Barta bounds for the 5gδ level of BH⁵⁺ at R = 4

An electron in ℝ³ has H = −½Δ − 5/r_A − 1/r_B in atomic units, with A and B fixed 4 apart. With ξ = (r_A+r_B)/4 and η = (r_B−r_A)/4, 5gδ is ρ²e^(2iφ)f(ξ)g(η), in cylindrical ρ and φ, where f has no node and g has 2 nodes. We enclose its energy E without any integral.

Bounds are rounded outwards (lower ones down, upper ones up). Gaps come from the printed bounds.

For E = −(1/8)p², 2r_Ar_B(H−E) acts on fg as the sum of
X = −(ξ²−1)∂² − 6ξ∂ + p²(ξ²−1) − 24ξ and Y = −(1−η²)∂² + 6η∂ + p²(1−η²) − 16η.
X's lowest eigenvalue α and Y's third β grow with p and cancel at 5gδ, so α + β ≥ 0 at some p proves E ≥ −(1/8)p². Barta's inequality, applied between the nodes, keeps them within the ranges of Xf/f and Yg/g for trial functions with the right numbers of nodes. These ratios have poles unless Xf and Yg vanish at the nodes.

From below, take p = 2.408, t = (ξ−1)/(ξ+1) in [0,1), and f = (ξ+1)^(1.984) e^(−2.408ξ)h(t). Then Xf/f has the term (4.816×4.984 − 24)ξ ≥ 0.002944, and the rest is −15.5069 − 7.9043t − [t(1−t)²h″ + (3 − 7.664t − 4.968t²)h′]/h. Put h = exp(∫v dt) with v = 0.714. That makes the rest
−17.6489 − 2.9420t + 4.5667t² − 0.5098t³,
whose turning and end values are −17.6489 at t = 0, −18.1413 at 0.34 and −16.5340 at 1. Adding the ξ term's 0.002944, α ≥ −18.139.
Put g = (η−0.014)(η−0.648)exp(∫v dη) with v = ℓ + (η−0.014)(η−0.648)(−0.071 + 0.013η), where ℓ ≈ 1.6159 + 0.2438η has the least degree that makes Yg vanish at 0.014 and 0.648. Then Yg/g = 5.7985 − 16η − 5.7985η² − (1−η²)(2.8999 + 0.7807η − 0.1335η² − 0.0043η³ + 0.0139η⁴ − 0.0021η⁵ + 0.0002η⁶) + 6η(1.6152 + 0.2909η − 0.0796η² + 0.013η³) − (−15.2750 − 7.0876η − 1.0173η² + 0.3012η³ − 0.052η⁴), the last bracket coming from differentiating the factor (η−0.014)(η−0.648). That is
18.1735 − 0.0017η − 0.0020η² + 0.0062η³ − 0.0174η⁴ − 0.0023η⁵ + 0.0137η⁶ − 0.0021η⁷ + 0.0002η⁸,
whose turning and end values are 18.1678 at η = −1, 18.1671 at −0.92, 18.1737 at −0.18, 18.1681 at 0.99 and 18.1681 at 1. So β ≥ 18.167, α + β ≥ 0.028, and E ≥ −(1/8)(2.408)² ≥ −0.7249. Here and below, coefficients are shown rounded, but each step and value uses the exact ones.

From above, take p = 2.36, and f = (ξ+1)^(2.084) e^(−2.36ξ)h(t). Then Xf/f has the term (4.72×5.084 − 24)ξ ≤ −0.00352, and the rest is −16.088 − 8.511t − [t(1−t)²h″ + (3 − 7.272t − 5.168t²)h′]/h. Put h = exp(∫v dt) with v = 0.685. That makes the rest
−18.143 − 3.999t + 4.479t² − 0.469t³,
whose turning and end values are −18.143 at t = 0, −19.083 at 0.48 and −18.133 at 1. Adding the ξ term's −0.00352, α ≤ −18.13.
Put g = (η−0.013)(η−0.647)exp(∫v dη) with v = ℓ + (η−0.013)(η−0.647)(−0.066 + 0.012η), where ℓ ≈ 1.613 + 0.229η has the least degree that makes Yg vanish at 0.013 and 0.647. Then Yg/g = 5.570 − 16η − 5.570η² − (1−η²)(2.873 + 0.731η − 0.128η² − 0.002η³ + 0.012η⁴ − 0.002η⁵ + 0.0001η⁶) + 6η(1.613 + 0.272η − 0.074η² + 0.012η³) − (−15.319 − 7.035η − 0.954η² + 0.280η³ − 0.048η⁴)
= 18.016 − 0.019η + 0.020η² + 0.009η³ − 0.020η⁴ + 0.0002η⁵ + 0.012η⁶ − 0.002η⁷ + 0.0001η⁸,
whose turning and end values are 18.039 at η = −1, 18.011 at 0.54 and 18.015 at 1. So β ≤ 18.04, α + β ≤ −0.09, and E ≤ −(1/8)(2.36)² ≤ −0.696.

At p = 2.408, α's floor −18.139 becomes −23.41 without the coefficient 0.714. At p = 2.408, β's floor 18.167 becomes 15.73 with the node 0.014 at −0.036, 11.82 with the node 0.014 at 0.064, 8.57 with the node 0.648 at 0.598, 12.76 with the node 0.648 at 0.698, 17.45 without the coefficient −0.071 and 18.03 without the coefficient 0.013. Without (ξ+1)^(1.984), Xf/f would fall like −9.552ξ and give no bound.

Tuning p, the nodes and the polynomials in the two exponents, of the listed degrees in t and η, gives these bounds on E. It starts from a fit to the finite-difference results below. The slack is how far the floors lie under α and β at the true p.
degrees | lower | upper | gap/(−E) | slack under α, β | time
0, 2 | −0.864 | −0.621 | 34% | 5, 0.3 | 70 ms
0, 3 | −0.854 | −0.625 | 32% | 5, 0.03 | 80 ms
1, 4 | −0.724 | −0.699 | 3.5% | 0.05, 0.0002 | 0.1 s
1, 5 | −0.724 | −0.699 | 3.5% | 0.05, 0.0002 | 0.1 s
2, 6 | −0.72273 | −0.72203 | 0.097% | 0.01, 5×10⁻⁵ | 0.2 s
3, 8 | −0.722355 | −0.722264 | 0.013% | 0.0004, <10⁻⁶ | 0.1 s
4, 10 | −0.7223471 | −0.7223424 | 0.00065% | 0.0001, <10⁻⁶ | 0.2 s

Finite differences, uncertified, give E ≈ −0.722344 and α = −β ≈ −18.16, with g vanishing at η ≈ 0.014 and 0.648.